A one-dimensional cluster A₃BC with contact forces

The real line holds three bosons A of mass 1, one particle B of mass 2 and one particle C of mass 1. H = Σpᵢ²/2mᵢ + Σgᵢⱼδ(xᵢ − xⱼ) over ten pairs (ħ = 1), where g(AA) = −1, g(AB) = −1, g(AC) = −3 and g(BC) = 1. Is A₃BC stable, and where is the bottom E of its spectrum?

Decimal bounds, including those on the margin of stability, are rounded outwards (lower ones down, upper ones up). Percentages come from the printed bounds.

A pair of reduced mass μ has the cusp exp(−κ|x|), with κ = −μg: κ(AA) = 1 × 1/2 = 1/2, κ(AB) = 1 × 2/3 = 2/3, κ(AC) = 3 × 1/2 = 3/2 and κ(BC) = −1 × 2/3 = −2/3. So A₂ is bound at −½ × 1/2 × 1 = −1/4, AB is bound at −½ × 2/3 × 1 = −1/3 and AC is bound at −½ × 3/2 × 3 = −9/4.

Hall–Post: the internal kinetic energy is the sum of the pairs' relative ones with weights (mᵢ + mⱼ)/6, and each weight divides that pair's energy. Dropping the BC repulsion leaves E ≥ −3 × (1/4)/(1/3) − 3 × (1/3)/(1/2) − 3 × (9/4)/(1/3) = −49/2 = −24.5000.

Barta: E is at least the least Hψ/ψ of any positive ψ. The product ψ of the ten cusps cancels every δ, and decays in each gap at the rate a = Σκ of the pairs spanning it. With vᵢ = −∂ᵢ ln ψ/mᵢ, the ten orderings up to reflection have
ordering | a | v | Hψ/ψ = −Σ½mv² | probability
AAABC | 19/6, 16/3, 13/2, 23/6 | −19/6, −13/6, −7/6, 4/3, 23/6 | −103/6 | 0.0276
AAACB | 19/6, 16/3, 13/2, 4/3 | −19/6, −13/6, −7/6, 31/6, 2/3 | −131/6 | 0.0793
AABAC | 19/6, 16/3, 4, 23/6 | −19/6, −13/6, 2/3, 1/6, 23/6 | −91/6 | 0.0448
AABCA | 19/6, 16/3, 4, 19/6 | −19/6, −13/6, 2/3, 5/6, 19/6 | −79/6 | 0.0542
AACAB | 19/6, 16/3, 19/6, 4/3 | −19/6, −13/6, 13/6, 11/6, 2/3 | −71/6 | 0.1627
AACBA | 19/6, 16/3, 19/6, 19/6 | −19/6, −13/6, 13/6, 0, 19/6 | −265/18 | 0.0685
ABAAC | 19/6, 19/6, 4, 23/6 | −19/6, 0, −5/6, 1/6, 23/6 | −229/18 | 0.0755
ABACA | 19/6, 19/6, 4, 19/6 | −19/6, 0, −5/6, 5/6, 19/6 | −193/18 | 0.0913
ACAAB | 19/6, 4, 19/6, 4/3 | −19/6, −5/6, 5/6, 11/6, 2/3 | −47/6 | 0.2169
BAAAC | 4/3, 19/6, 4, 23/6 | −2/3, −11/6, −5/6, 1/6, 23/6 | −59/6 | 0.1792
The least value, in AAACB, proves E ≥ −131/6 ≥ −21.8334. The probabilities go as 1/Πa, and averaging with their unrounded values gives E ≤ −11.9320.

The v need not be a gradient. Squaring ∂ᵢ + mᵢvᵢ proves E ≥ −max Σ½mv² whenever the separation speeds of two neighbours, before and after their exchange, add up to at least −2g: 2 for AA, 2 for AB, 6 for AC and −2 for BC. The optimum rounds to this, with v reversed and negated in mirror images.
ordering | v | Σ½mv²
AAABC | −2.91, −1.91, −0.91, 1.44, 2.84 | 12.57855
AAACB | −2.61, −1.61, −0.61, 3.87, 0.47 | 12.5975
AABAC | −2.88, −1.88, 0.5, 0.15, 3.58 | 12.58385
AABCA | −3.06, −2.06, 0.62, 0.64, 3.21 | 12.54485
AACAB | −3.29, −2.29, 0.86, 2.38, 1.16 | 12.5817
AACBA | −2.89, −1.89, 1.9, −0.12, 3.1 | 12.5865
ABAAC | −2.91, −0.33, −0.71, 0.29, 3.99 | 12.5971
ABACA | −3.18, −0.3, −0.98, 1.23, 3.53 | 12.6133
ACAAB | −3.71, −1.79, 1.06, 2.06, 1.18 | 12.5601
BAAAC | −1.13, −1.71, −0.71, 0.29, 4.37 | 12.5815
In ACAAB, for instance, AC has 1.92 + 4.08 = 6 with CAAAB, CA has 2.85 + 3.15 = 6 with AACAB, AA has 2 × 1 = 2 and AB has −0.88 + 2.88 = 2 with ACABA. Hence E ≥ −12.6133.

For an upper bound, let the rate in a gap depend freely on the two groups that it separates: a = 3.2 for A–A₂BC, 1.9 for B–A₃C, 4 for C–A₃B, 5.2 for A₂–ABC, 3.8 for AB–A₂C, 4.5 for AC–A₂B and 6 for BC–A₃.
ordering | probability, rounded to sum to 1 | v | Σ½mv² | contacts Σga
AAABC | 0.0446 | −3.2, −2, −0.8, 1, 4 | 16.44 | −3.2 − 5.2 − 6 + 4 = −10.4
AAACB | 0.0939 | −3.2, −2, −0.8, 4.1, 0.95 | 16.75 | −3.2 − 5.2 − 18 + 1.9 = −24.5
AABAC | 0.0595 | −3.2, −2, 0.35, 0.5, 4 | 15.37 | −3.2 − 5.2 − 4.5 − 12 = −24.9
AABCA | 0.0743 | −3.2, −2, 0.35, 1.3, 3.2 | 13.21 | −3.2 − 5.2 + 4.5 − 9.6 = −13.5
AACAB | 0.1483 | −3.2, −2, 1.4, 1.9, 0.95 | 10.81 | −3.2 − 15.6 − 11.4 − 1.9 = −32.1
AACBA | 0.0880 | −3.2, −2, 1.4, 0.3, 3.2 | 13.31 | −3.2 − 15.6 + 3.8 − 3.2 = −18.2
ABAAC | 0.0814 | −3.2, −0.3, −0.7, 0.5, 4 | 13.58 | −3.2 − 3.8 − 4.5 − 12 = −23.5
ABACA | 0.1017 | −3.2, −0.3, −0.7, 1.3, 3.2 | 11.42 | −3.2 − 3.8 − 13.5 − 9.6 = −30.1
ACAAB | 0.1713 | −3.2, −1.3, 0.7, 1.9, 0.95 | 8.918 | −9.6 − 13.5 − 3.8 − 1.9 = −28.8
BAAAC | 0.1370 | −0.95, −1.9, −0.7, 0.5, 4 | 11.08 | −1.9 − 3.8 − 4.5 − 12 = −22.2
The unrounded entries give E ≤ −12.2717, and sums of 3, 8 and 24 such functions, with identical particles told apart and then symmetrized, give −12.2923, −12.3536 and −12.3873 (4.6 s).

Against E ≤ −12.3873, relative gaps are 98% for Hall–Post, 76% for Barta and 1.6% for the unrounded v, whose bound is −12.5831 (30 ms). Dropping the BC repulsion lowers that to −13.655. Uncertified, the optimum's multipliers (and the trial state) give probability 0.137 (0.158) to ACAAB, 0.135 (0.148) to AACAB and 0.116 (0.123) to BAAAC, the trial state's three likeliest orderings, while ⟨δ⟩ is 1.46 (1.48) for AA, 1.24 (1.23) for AB, 1.99 (1.95) for AC and 0.83 (0.97) for BC.

The same bound on the fragments gives thresholds of at least −10.9184 for B + A₃C, at least −6.5220 for A + A₂BC, at least −6.1530 for AB + A₂C, at least −3.4723 for AC + A₂B, at least −2.9163 for C + A₃B, at least −2.6592 for A₂ + ABC and −1 for BC + A₃. So A₃BC is stable, by at least 1.4689, or about 12% of |E|.